The spectral gap from a supersymmetric partner

(a) On the line let W = 2x³ − 3x/2 + 1 and H₋ = −d²/dx² + W² − W′. Bound the gap Δ above its ground state.
(b) As in (a), with W = 2x³ − 3x/2 + 2.
(c) As in (a), with W = 2x³ − 3x/2 + 3.

Bounds are rounded outwards (lower ones down, upper ones up). Percentages come from the rounded numbers as printed.

(a) With Q = d/dx + W, H₋ = Q†Q annihilates the normalizable exp(−∫W). QQ† has the same spectrum without that zero, so Δ is the lowest level of H = QQ† = −d²/dx² + V, with V = W² + W′. Here V = 4x⁶ − 6x⁴ + 4x³ + 33x²/4 − 3x − 1/2.

The Bakry–Émery bound Δ ≥ inf 2W′ says nothing, as 2W′ = 12x² − 3 gets down to about −3.0.

For real w(x), integrating ‖ψ′ + wψ‖² by parts gives H = A†A + U, with A = d/dx + w and U = V + w′ − w². As A†A ≥ 0, Δ ≥ inf U, and a number lies under U if the difference can be written with no negative term.

With w = ax, U = 4x⁶ − 6x⁴ + 4x³ + (33/4 − a²)x² − 3x + a − 1/2, and inf U is largest near a = 2.39. For w = 12x/5,
  w′ = 12/5 and w² = 144x²/25
  U = 4x⁶ − 6x⁴ + 4x³ + 249x²/100 − 3x + 19/10
  U − 11/10 = 4x⁶ − 6x⁴ + 4x³ + 249x²/100 − 3x + 4/5 = (x − 1/2)²[4(x² + x/2 − 13/20)² + (6/5)(x + 13/12)² + 71/6600] + (36/275)(x + 5/12)² ≥ 0
so Δ ≥ 11/10 = 1.1.

With w = bx² + ax, U = 4x⁶ − (b² + 6)x⁴ + (4 − 2ab)x³ + (33/4 − a²)x² + (2b − 3)x + a − 1/2, and inf U is largest near a = 2.14 and b = 0.787. For w = x²/2 + 9x/4,
  w′ = x + 9/4 and w² = x⁴/4 + 9x³/4 + 81x²/16
  U = 4x⁶ − 25x⁴/4 + 7x³/4 + 51x²/16 − 2x + 7/4
  U − 11/8 = (x + 1)²[4(x² − x + 1/5)² + (3/20)(x − 1/2)² + 7/400] + (289/400)(x − 8/17)² ≥ 0
so Δ ≥ 11/8 > 1.37.

No orthogonality is needed for an upper bound on the partner. Take ψ = φ = e^(−4x²/3), so that ψ′/φ = −8x/3. Averaging over the normalized φ², x is Gaussian with mean 0 and variance 3/16, so ⟨x⟩ = 0, ⟨x²⟩ = 3/16, ⟨x³⟩ = 0, ⟨x⁴⟩ = 27/256 and ⟨x⁶⟩ = 405/4096. Then
  kinetic = ⟨64x²/9⟩ = 4/3
  potential = ⟨4x⁶ − 6x⁴ + 4x³ + 33x²/4 − 3x − 1/2⟩ = 405/1024 − 81/128 + 99/64 − 1/2 = 829/1024
and Δ ≤ 4/3 + 829/1024 = 6583/3072 < 2.15.

So 1.37 ≤ Δ ≤ 2.15, a gap of 38% of Δ itself. Numerically (uncertified) Δ ≈ 2.070. On the same scale the lower bounds 1.10 and 1.37 miss it by 47% and 34%, and the upper by 3.9%.

(b) Here V = 4x⁶ − 6x⁴ + 8x³ + 33x²/4 − 6x + 5/2.

The Bakry–Émery bound Δ ≥ inf 2W′ says nothing, as 2W′ = 12x² − 3 gets down to about −3.0.

With w = ax, U = 4x⁶ − 6x⁴ + 8x³ + (33/4 − a²)x² − 6x + a + 5/2, and inf U is largest near a = 2.07. For w = 7x/4,
  w′ = 7/4 and w² = 49x²/16
  U = 4x⁶ − 6x⁴ + 8x³ + 83x²/16 − 6x + 17/4
  U − 6211/2048 = (x − 3/8)²[4(x² + 3x/8 − 1)² + (25/8)(x + 47/40)² + 13/512] + (729/1024)(x − 1/4)² ≥ 0
so Δ ≥ 6211/2048 > 3.03.

With w = bx² + ax, U = 4x⁶ − (b² + 6)x⁴ + (8 − 2ab)x³ + (33/4 − a²)x² + (2b − 6)x + a + 5/2, and inf U is largest near a = 1.75 and b = 1.69. For w = 5x²/3 + 5x/3,
  w′ = 10x/3 + 5/3 and w² = 25x⁴/9 + 50x³/9 + 25x²/9
  U = 4x⁶ − 79x⁴/9 + 22x³/9 + 197x²/36 − 8x/3 + 25/6
  U − 8863/2304 = (x − 1/4)²[4(x² + x/4 − 13/12)² + (7/18)(x + 17/28)² + 551/2016] + (1/64)(x − 1/6)² ≥ 0
so Δ ≥ 8863/2304 > 3.84.

Take ψ = φ = e^(−3(x − 1/6)²/2), so that ψ′/φ = 1/2 − 3x. Averaging over the normalized φ², x is Gaussian with mean 1/6 and variance 1/6, so ⟨x⟩ = 1/6, ⟨x²⟩ = 7/36, ⟨x³⟩ = 19/216, ⟨x⁴⟩ = 145/1296 and ⟨x⁶⟩ = 4951/46656. Then
  kinetic = ⟨9x² − 3x + 1/4⟩ = 7/4 − 1/2 + 1/4 = 3/2
  potential = ⟨4x⁶ − 6x⁴ + 8x³ + 33x²/4 − 6x + 5/2⟩ = 4951/11664 − 145/216 + 19/27 + 77/48 − 1 + 5/2 = 2596/729
and Δ ≤ 3/2 + 2596/729 = 7379/1458 < 5.07.

So 3.84 ≤ Δ ≤ 5.07, a gap of 25% of Δ itself. Numerically (uncertified) Δ ≈ 4.913. On the same scale the lower bounds 3.03 and 3.84 miss it by 38% and 22%, and the upper by 3.2%.

(c) Here V = 4x⁶ − 6x⁴ + 12x³ + 33x²/4 − 9x + 15/2.

The Bakry–Émery bound Δ ≥ inf 2W′ says nothing, as 2W′ = 12x² − 3 gets down to about −3.0.

With w = ax, U = 4x⁶ − 6x⁴ + 12x³ + (33/4 − a²)x² − 9x + a + 15/2, and inf U is largest near a = 1.42. For w = 5x/4,
  w′ = 5/4 and w² = 25x²/16
  U = 4x⁶ − 6x⁴ + 12x³ + 107x²/16 − 9x + 35/4
  U − 109/16 = 4x⁶ − 6x⁴ + 12x³ + 107x²/16 − 9x + 31/16 = (x − 3/8)²[(x + 5/4)²[4(x − 7/8)² + 93/148] + (961/296)(x + 48/31)²] + (1/1024)(x − 21/4)² + 41/8192 ≥ 0
so Δ ≥ 109/16 > 6.81.

With w = kx³ + bx² + ax, U = (4 − k²)x⁶ − 2bkx⁵ − (2ak + b² + 6)x⁴ + (12 − 2ab)x³ + (−a² + 3k + 33/4)x² + (2b − 9)x + a + 15/2, and inf U is largest near a = 1.62, b = 1.78 and k = 0.478. For w = x³/2 + 3x²/2 + 3x/2,
  w′ = 3x²/2 + 3x + 3/2 and w² = x⁶/4 + 3x⁵/2 + 15x⁴/4 + 9x³/2 + 9x²/4
  U = 15x⁶/4 − 3x⁵/2 − 39x⁴/4 + 15x³/2 + 15x²/2 − 6x + 9
  U − 239/30 = (x − 1/3)²[(15/4)(x² + 2x/15 − 7/5)² + (14/15)(x + 221/168)² + 1051/4032] + (15/448)(x + 67/135)² ≥ 0
so Δ ≥ 239/30 > 7.96.

Take ψ = φ = e^(−2(x − 1/4)²), so that ψ′/φ = 1 − 4x. Averaging over the normalized φ², x is Gaussian with mean 1/4 and variance 1/8, so ⟨x⟩ = 1/4, ⟨x²⟩ = 3/16, ⟨x³⟩ = 7/64, ⟨x⁴⟩ = 25/256 and ⟨x⁶⟩ = 331/4096. Then
  kinetic = ⟨16x² − 8x + 1⟩ = 3 − 2 + 1 = 2
  potential = ⟨4x⁶ − 6x⁴ + 12x³ + 33x²/4 − 9x + 15/2⟩ = 331/1024 − 75/128 + 21/16 + 99/64 − 9/4 + 15/2 = 8035/1024
and Δ ≤ 2 + 8035/1024 = 10083/1024 < 9.85.

So 7.96 ≤ Δ ≤ 9.85, a gap of 20% of Δ itself. Numerically (uncertified) Δ ≈ 9.658. On the same scale the lower bounds 6.81 and 7.96 miss it by 29% and 18%, and the upper by 2.0%.